Rydberg blockade on a 22-site patch of the honeycomb lattice, at detuning Δ = 4

22 atoms sit on a triangular grid of spacing 1 (dots are empty):
 .   1   .   2   .   .
   .   3   4   .   5   .
 6   7   .   8   9   .
   .  10  11   .  12  13
14  15   .  16  17   .
   .  18  19   .  20   .
 .  21   .  22   .   .
A radius of 2.3 blockades 87 pairs. No such pair may be doubly excited. In units of half the Rabi frequency, H = −Σ σˣᵢ − Δk on the allowed configurations, where k counts excited atoms and Δ = 4. Bound the lowest energy E₀.

Bounds, including those on Hψ/ψ, ⟨k⟩ and the cliques' levels, are rounded outwards (lower ones down, upper ones up). Widths come from the printed bounds.

Keeping the blockade only inside the cliques {1,2,3,4}, {5,13}, {6,7,10,14,15}, {8,9,11,12,16,17}, {18,19,21,22}, {20} enlarges the space, which can only lower the energy. Each clique is then a superatom whose drive grows as √size, with lowest level −(4 + √(16 + 4×6))/2 > −5.163, −(4 + √(16 + 4×5))/2 = −5, −(4 + √(16 + 4×4))/2 > −4.829, −(4 + √(16 + 4×2))/2 > −4.45 and −(4 + √(16 + 4×1))/2 > −4.237, so E₀ ≥ −5.163 − 5 − 2×4.829 − 4.45 − 4.237 = −28.508.

Off-diagonal elements are ≤ 0, so E₀ ≥ min Hψ/ψ for any ψ > 0 (Barta). The N(k) configurations with k excitations leave at most F(k) atoms free to be excited. Take ψ = 1.1ᵏ. Then Hψ/ψ (last column) is lowest for an excited set that leaves the most free:
k | N | such a set | its free atoms | F | −k/1.1 − 4k − 1.1F ≥
0 | 1 | {} | {1…22} | 22 | −24.2
1 | 22 | {1} | {5,8…22} | 16 | −22.51
2 | 144 | {1,5} | {10,11,14…22} | 11 | −21.92
3 | 324 | {1,5,14} | {11,16,17,19,20,22} | 6 | −21.33
4 | 204 | {1,5,10,21} | {17,20} | 2 | −21.84
5 | 18 | {1,5,10,17,21} | {} | 0 | −24.55
So this ψ gives E₀ ≥ −24.55. From above, ψ = 7.8ᵏ weights the rows by N×60.84ᵏ, mostly k = 4 (15.6%) and k = 5 (84.0%). The unrounded weights give ⟨k⟩ ≥ 4.8353, so E₀ ≤ −(4 + 2/7.8)⟨k⟩ ≤ −20.58.

Now let ψ be any function of k. Barta gives E₀ ≥ −22.69 if every ratio r(k) = ψ(k+1)/ψ(k) has F(k)r(k) ≤ 22.69 − 4k − k/r(k−1). Rounding each down:
  r(0) = 22.69/22 → 1.031
  r(1) = (22.69 − 4 − 1/1.031)/16 → 1.107
  r(2) = (22.69 − 8 − 2/1.107)/11 → 1.171
  r(3) = (22.69 − 12 − 3/1.171)/6 → 1.354
  r(4) = (22.69 − 16 − 4/1.354)/2 → 1.867
and finally 22.69 − 20 − 5/1.867 ≈ 0.012 ≥ 0. This is a tridiagonal eigenproblem with squared off-diagonals (k+1)F(k) = 22, 32, 33, 24, 10. Rayleigh's upper bound replaces F(k) by its mean (k+1)N(k+1)/N(k), giving 22, 2²×144/22 ≈ 26.2, 3²×324/144 ≈ 20.3, 4²×204/324 ≈ 10.1, 5²×18/204 ≈ 2.21.

Or each excited atom brings its own factor:
atoms | neighbours | factor | true occupation ≈
1, 13, 21 | 1: {2,3,4,6,7} | 1.85 | 0.49
2, 5, 6, 14, 20, 22 | 2: {1,3,4,5,8,9} | 1.21 | 0.36
3, 12, 18 | 3: {1,2,4,6,7,8,10,11} | 0.34 | 0.0003
4, 7, 9, 15, 17, 19 | 4: {1,2,3,5,7…11} | 0.88 | 0.01
8, 10, 16 | 8: {2,3,4,5,7,9,10,11,12,16,17} | 1.21 | 0.08
11 | 11: {3,4,7,8,9,10,12,15…19} | 1.18 | 0.69
Of the 713 configurations, none is worse than the first of these three:
  none excited, all free: −3×1.85 − 9×1.21 − 3×0.34 − 6×0.88 − 1.18 ≥ −23.920
  {1,8,13,14,19} excited, none free: −20 − 2/1.85 − 2/1.21 − 1/0.88 ≥ −23.871
  {1,5,11,14,20} excited, none free: −20 − 1/1.85 − 3/1.21 − 1/1.18 ≥ −23.868
So E₀ ≥ −23.920, against −24.55 with one factor.

Barta's and Rayleigh's bounds, each optimized separately, with parameters counted after symmetry and widths relative to the 1.7143 that driving provably gains below −20:
  ψ(k), from the two tridiagonal eigenvalues (5 parameters): [−22.6830, −20.6861], 116%
  a factor per excited atom (6 parameters): [−23.8762, −21.4432], 142%
  × a function of k (10 parameters): [−22.6225, −21.4602], 68%
  × a factor per free atom (16 parameters, 0.1 s): [−21.9571, −21.6695], 17%
  × pair factors at distance 2 in the blockade graph (32 parameters, 0.1 s): [−21.8576, −21.6807], 10%
  eigenvector (all 713 configurations): [−21.7144, −21.7143]

Eigenvectors also give E₀ ≥ −20.568 at Δ = 3.75 and −22.872 at 4.25. By concavity in Δ, the ground state's ⟨k⟩ lies between 4(21.7143 − 20.568) = 4.5852 and 4(22.872 − 21.7143) = 4.6308. So a measurement finds one of the 18 maximum independent sets with probability ≥ ⟨k⟩ − 4 ≥ 0.5852 (numerically 0.67).